Is there a gap in a qutrit chain with the moves 01 ↔ 21 ↔ 22, 02 ↔ 12 and 10 ↔ 11?

Each site of an infinite chain has the states |0⟩, |1⟩, |2⟩, and H = Σhᵢ, where hᵢ acts on 2 consecutive sites as P₁ + P₂ + P₃, with orthogonal projectors on
P₁: |01⟩ − 2|21⟩ + 2|22⟩
P₂: 3|02⟩ + |12⟩
P₃: 3|10⟩ + |11⟩
Bound Δ, the infimum of the positive spectrum over all finite defects and domain walls between zero-energy states.

All bounds are rounded outwards (lower ones down, upper ones up). The percentage width comes from the printed bounds.

Up to period 3, the repeating pattern on which no term acts is 0.

Upper bounds. H maps a finite defect in such patterns only to other shapes and positions of it, and any positive level among these is at least Δ (z is the Bloch phase per step, tried at ±1). A search of hundreds of defects for low levels gave this example:
- …000 20002 000… reaches more than 1000 shapes. Keeping 3, 10, 40, 200, 1000 of them, always adding the narrowest neighbour (widths up to 5, 5, 5, 6, 7), and minimizing ⟨H²⟩/⟨H⟩, which ignores zero modes, gives Δ ≤ 1.09, 0.122, 0.0557, 0.0495, 0.0469, the last at z = 1.

On 3 sites, h₁+h₂ splits the strings on which it acts into connected classes:
the 9 strings connected to 001: eigenvalues 0 (×2), 0.0512, 0.647, 0.747, 1, …
the 12 strings connected to 002: characteristic polynomial x⁴(x − 1)²(1458x⁶ − 8748x⁵ + 20403x⁴ − 23292x³ + 13433x² − 3610x + 348), eigenvalues 0 (×4), 0.218, 0.391, 0.844, 1 (×2), …
020 120: [[9,3], [3,1]]/10, eigenvalues 0, 1
102 112: [[9,3], [3,1]]/5, eigenvalues 0, 2

Lower bounds. Let εₘ be the least nonzero level of m consecutive terms with open ends. Terms more than 1 apart commute, so their products are ≥ 0, and ‖h‖ ≤ 1. Squaring the block and adding its translates, as Knabe did, then gives Δ ≥ (mεₘ − 1)/(m − 1), which no length below makes positive. More flexibly, a semidefinite program makes Σᵢⱼhᵢhⱼ/(m − |i − j|) − γΣhᵢ/m + Y⊗1 − 1⊗Y ≥ 0 on the block, where Y acts on the excited states of m − 1 terms, within each class of strings that they connect. Over all translates Y cancels and only distant products are missing, so H² ≥ γH and Δ ≥ γ.
m | largest matrix | εₘ ≥ | in the class of | unknowns in Y | γ | seconds
2 | 12 | 0.0512 | 001 | 3 | fails (≈ −0.47) | 0.02
3 | 39 | 0.0480 | 0002 | 66 | fails (≈ −0.056) | 0.04
4 | 120 | 0.0467 | 00001 | 1026 | 0.0182 | 0.8
5 | 363 | 0.0450 | 000002 | – | not run | 0.3

What mattered at m = 4. Each version of that inequality is limited by a worst block state (uncertified), whose products at distance 0, 1, … add up to about the best γ, in units of its energy. With Y = 0 it has 40, 40, 10, 10% of its energy on successive terms, whereas Y forces equal shares.
version | % of its energy in the leading parts of h | products by distance | γ
Y = 0 | P₁: 50, P₂: 49, P₃: 1 | 1.000, −1.275, 0.008, 0.0004 | none
no products beyond distance 1 | P₁: 72, P₂: 23, P₃: 5 | 1.000, −1.187 | none
full | P₁: 77, P₃: 18, P₂: 5 | 1.0000, −1.0408, 0.0548, 0.0043 | 0.0182

So 0.0182 ≤ Δ ≤ 0.0469, a width of 61% of the upper bound.